Testing a local energy checked on a grid for a quartic single well

(a) A particle on the line has H = −d²/dx² + V with V = x⁴/4 + 9x² + 9x (ħ²/2m = 1). E₀ is its lowest energy. Let C be the least value of Hξ/ξ at x = −2, −1, 0, 1 and 2, where ξ > 0 has −ξ′/ξ = 2x + 1. Prove or refute the claim E₀ ≥ C.
(b) As in (a), with V = x⁴ + 9x² + 9x and −ξ′/ξ = 5x/2 + 1.
(c) As in (a), with V = 2x⁴ + 9x² + 9x and −ξ′/ξ = 2x + 1/2.

Bounds are rounded outwards (lower ones down, upper ones up). Gaps and percentages come from the rounded numbers as printed.

(a) The local energy is x⁴/4 + 9x² + 9x + 2 − (4x² + 4x + 1) = x⁴/4 + 5x² + 5x + 1, with the values
  x = −2: 4 + 20 − 10 + 1 = 15
  x = −1: 1/4 + 5 − 5 + 1 = 5/4
  x = 0: 1
  x = 1: 1/4 + 5 + 5 + 1 = 45/4
  x = 2: 4 + 20 + 10 + 1 = 35
so C = 1. But at x = −1/2 it is 1/64 + 5/4 − 5/2 + 1 = −15/64, which is lower, so Barta's inequality with ξ does not give C.

Take ψ = φ = e^(−3(x + 1/2)²/2), so that ψ′/φ = −3x − 3/2. Averaging over the normalized φ², x is Gaussian with mean −1/2 and variance 1/6, so ⟨x⟩ = −1/2, ⟨x²⟩ = 5/12 and ⟨x⁴⟩ = 19/48. Then
  kinetic = ⟨9x² + 9x + 9/4⟩ = 15/4 − 9/2 + 9/4 = 3/2
  potential = ⟨x⁴/4 + 9x² + 9x⟩ = 19/192 + 15/4 − 9/2 = −125/192
and E₀ ≤ 3/2 − 125/192 = 163/192 < 0.849. That is less than C, so the claim is false.

A valid lower bound. For real W(x), integrating ‖ψ′ + Wψ‖² by parts gives H = A†A + U, with A = d/dx + W and U = V + W′ − W². As A†A ≥ 0, E₀ ≥ inf U, and a number lies under U if the difference can be written with no negative term. With W = bx + a, U = x⁴/4 + (9 − b²)x² + (9 − 2ab)x + b − a², and inf U is largest near a = 1.48 and b = 3.03. For W = 76x/25 + 37/25,
  W′ = 76/25 and W² = 5776x²/625 + 5624x/625 + 1369/625
  U = x⁴/4 − 151x²/625 + x/625 + 531/625
  U − 39/50 = x⁴/4 − 151x²/625 + x/625 + 87/1250 = (1/4)(x² − 1/2)² + (21/2500)(x + 2/21)² + 59/8400 ≥ 0
so E₀ ≥ 39/50 = 0.78.

So 0.780 ≤ E₀ ≤ 0.849, a gap of 2.2% of the zero-point energy (3.08). Numerically (uncertified) E₀ ≈ 0.8434. On the same scale the lower bound misses it by 2.1%, and the upper by 0.18%. C = 1 lies above the numerical E₀ by 5.1% of that scale.

(b) The local energy is x⁴ + 9x² + 9x + 5/2 − (25x²/4 + 5x + 1) = x⁴ + 11x²/4 + 4x + 3/2, with the values
  x = −2: 16 + 11 − 8 + 3/2 = 41/2
  x = −1: 1 + 11/4 − 4 + 3/2 = 5/4
  x = 0: 3/2
  x = 1: 1 + 11/4 + 4 + 3/2 = 37/4
  x = 2: 16 + 11 + 8 + 3/2 = 73/2
so C = 5/4 = 1.25. But at x = −1/2 it is 1/16 + 11/16 − 2 + 3/2 = 1/4, which is lower, so Barta's inequality with ξ does not give C.

Take ψ = φ = e^(−3(x + 2/5)²/2), so that ψ′/φ = −3x − 6/5. Averaging over the normalized φ², x is Gaussian with mean −2/5 and variance 1/6, so ⟨x⟩ = −2/5, ⟨x²⟩ = 49/150 and ⟨x⁴⟩ = 2017/7500. Then
  kinetic = ⟨9x² + 36x/5 + 36/25⟩ = 147/50 − 72/25 + 36/25 = 3/2
  potential = ⟨x⁴ + 9x² + 9x⟩ = 2017/7500 + 147/50 − 18/5 = −2933/7500
and E₀ ≤ 3/2 − 2933/7500 = 8317/7500 < 1.109. That is less than C, so the claim is false.

A valid lower bound. With W = kx² + bx + a, U = (1 − k²)x⁴ − 2bkx³ + (−2ak − b² + 9)x² + (−2ab + 2k + 9)x + b − a², and inf U is largest near a = 1.40, b = 3.00 and k = −0.270. For W = −4x²/15 + 3x + 7/5,
  W′ = 3 − 8x/15 and W² = 16x⁴/225 − 8x³/5 + 619x²/75 + 42x/5 + 49/25
  U = 209x⁴/225 + 8x³/5 + 56x²/75 + x/15 + 26/25
  U − 51/50 = (209/225)x²(x + 180/209)² + (1/18)(x + 3/5)² + 199x²/94050 ≥ 0
so E₀ ≥ 51/50 = 1.02.

So 1.020 ≤ E₀ ≤ 1.109, a gap of 2.7% of the zero-point energy (3.27). Numerically (uncertified) E₀ ≈ 1.0749. On the same scale the lower bound misses it by 1.7%, and the upper by 1.0%. C = 1.25 lies above the numerical E₀ by 5.4% of that scale.

(c) The local energy is 2x⁴ + 9x² + 9x + 2 − (4x² + 2x + 1/4) = 2x⁴ + 5x² + 7x + 7/4, with the values
  x = −2: 32 + 20 − 14 + 7/4 = 159/4
  x = −1: 2 + 5 − 7 + 7/4 = 7/4
  x = 0: 7/4
  x = 1: 2 + 5 + 7 + 7/4 = 63/4
  x = 2: 32 + 20 + 14 + 7/4 = 271/4
so C = 7/4 = 1.75. But at x = −1/2 it is 1/8 + 5/4 − 7/2 + 7/4 = −3/8, which is lower, so Barta's inequality with ξ does not give C.

Take ψ = φ = e^(−7(x + 2/5)²/4), so that ψ′/φ = −7x/2 − 7/5. Averaging over the normalized φ², x is Gaussian with mean −2/5 and variance 1/7, so ⟨x⟩ = −2/5, ⟨x²⟩ = 53/175 and ⟨x⁴⟩ = 6859/30625. Then
  kinetic = ⟨49x²/4 + 49x/5 + 49/25⟩ = 371/100 − 98/25 + 49/25 = 7/4
  potential = ⟨2x⁴ + 9x² + 9x⟩ = 13718/30625 + 477/175 − 18/5 = −13057/30625
and E₀ ≤ 7/4 − 13057/30625 < 1.324. That is less than C, so the claim is false.

A valid lower bound. With W = kx² + bx + a, U = (2 − k²)x⁴ − 2bkx³ + (−2ak − b² + 9)x² + (−2ab + 2k + 9)x + b − a², and inf U is largest near a = 1.33, b = 3.02 and k = −0.467. For W = −x²/2 + 3x + 53/40,
  W′ = 3 − x and W² = x⁴/4 − 3x³ + 307x²/40 + 159x/20 + 2809/1600
  U = 7x⁴/4 + 3x³ + 53x²/40 + x/20 + 1991/1600
  U − 49/40 = 7x⁴/4 + 3x³ + 53x²/40 + x/20 + 31/1600 = (7/4)x²(x + 6/7)² + (11/280)(x + 7/11)² + 61/17600 ≥ 0
so E₀ ≥ 49/40 = 1.225.

So 1.225 ≤ E₀ ≤ 1.324, a gap of 2.9% of the zero-point energy (3.46). Numerically (uncertified) E₀ ≈ 1.3149. On the same scale the lower bound misses it by 2.6%, and the upper by 0.26%. C = 1.75 lies above the numerical E₀ by 13% of that scale.